Stark shift of trifluoromethyl isocyanate at 10 kV/cm

Treat trifluoromethyl isocyanate (SMILES O=C=NC(F)(F)F) as a rigid rotor with principal axes a, b and c, ignoring nuclear spin. Its calculated dipole (B3LYP/def2-SVPD) is 0.36 D along the a axis and 0.1 D along the b axis. With no angular momentum about the field, a state is a function of the field's direction n = (x, y, z) in the frame (a, b, c). In GHz, with its rounded rotational constants, a coupling of 0.5034 per D·kV/cm and L = −i n×∇ on the unit sphere,

H = 5.659 L_x² + 1.683 L_y² + 1.68 L_z² − 1.81x − 0.5y.

Bound its lowest eigenvalue E, and how well 10 kV/cm orients the dipole. All claims are about this model, not about experiment.

Bounds, including derived ones and any figure marked "at least", are rounded outwards (lower ones down, upper ones up), and the field term's minimum is rounded down. Gaps and percentages come from the printed bounds.

The field term alone gives E ≥ −1.87780. To use the kinetic energy, take Barta's bound E ≥ min Hψ/ψ with ψ = exp(k·n). The linear part of this local energy is (3.363k_x − 1.81)x + (7.339k_y − 0.5)y, when k_z = 0, and the rest is −5.659(n×k)_x² − 1.683(n×k)_y² − 1.68(n×k)_z². Cancelling the linear part, with k ≈ (0.538, 0.0681, 0), proves E ≥ −0.514. The better choice k = (0.45, 0.062, 0) has

Hψ/ψ ≈ −0.2967x − 0.045y − 0.0065x² + 0.0937xy − 0.3402y² − 0.3626z².

Add 0.363(x² + y² + z² − 1), which is zero, and complete the squares:

0.3565(x + 0.1315y − 0.416)² + 0.01664(y − 0.1798)² + 0.0004393z² − 0.4252.

Done in exact fractions, this gives E ≥ −0.426.

From above, k = (0.5, 0.066, 0) has |⟨n⟩| = coth 2|k| − 1/(2|k|) = 0.315425, with |k| = 0.504337, and energy (0.315425/0.504337)(1.6815·0.5² + 3.6695·0.066² − 1.81·0.5 − 0.5·0.066). Hence E ≤ −0.3137.

For a convergent ladder, keep the spherical harmonics up to J, and within the rest replace the field term by its minimum, about −1.87780. That lowers H and leaves only shell J + 1 coupled; higher shells lie above 1.68(J + 2)(J + 3) − 1.87780. At J = 0 the coupled levels solve E = −1.81²/[3(1.485 − E)] − 0.5²/[3(5.461 − E)], the rest of shell 1 lies at 5.464, and the bound is the least of all these.

J | lower | Ritz (upper) | gap/|E| | time
0 | −0.56 | 0 | 178% | 5 ms
1 | −0.3166 | −0.3083 | 2.6% | 6 ms
2 | −0.315142 | −0.315110 | 0.010% | 5 ms
3 | −0.31513854 | −0.31513850 | 1.3×10⁻⁵% | 6 ms
4 | −0.31513854 | −0.31513853 | 3.2×10⁻⁶% | 7 ms

So the exponentials miss E by 35% from below and 0.46% from above, and the ladder passes them at J = 1 and J = 2. Second-order perturbation theory, −(1.81²/3.363 + 0.5²/7.339)/3 = −0.3361, is too low by at least 0.020. Harmonic libration about the field, with quanta 2.512 and 2.716, gives half their sum less 1.87780, or 0.7362, too high by at least 1.0. Taken alone, the dipole along a gives [−0.30476, −0.30475] and the dipole along b gives [−0.011343, −0.011342]; their sum is too low by at least 0.00095.

E is concave in the field, and its slope against the relative field is −√(1.81² + 0.5²)⟨cos⟩, for the angle between dipole and field. At 9.9 and 10.1 kV/cm it is at least −0.309224 and −0.3211, against at most −0.315138 midway. So (−0.309224 + 0.315138)/0.01 ≤ √(1.81² + 0.5²)⟨cos⟩ ≤ (−0.315138 + 0.3211)/0.01, and for trifluoromethyl isocyanate ⟨cos⟩ lies in [0.3149, 0.3176]. The last Ritz state has ⟨n⟩ = (0.317, 0.042, 0), uncertified, for a dipole along (0.964, 0.266, 0). The next eigenvalue of this H, 3.363 above E without a field, lies in [3.531186, 3.531187] by the last row's matrices, which is 3.84632 to 3.84633 above it.

Gaps and ratios use the printed bounds unless stated. Intermediate decimals and uncertified values are each rounded from full precision, but the libration estimate uses the printed ones. The comparisons with E use the table's best bounds, which are tighter than the worked exponentials'.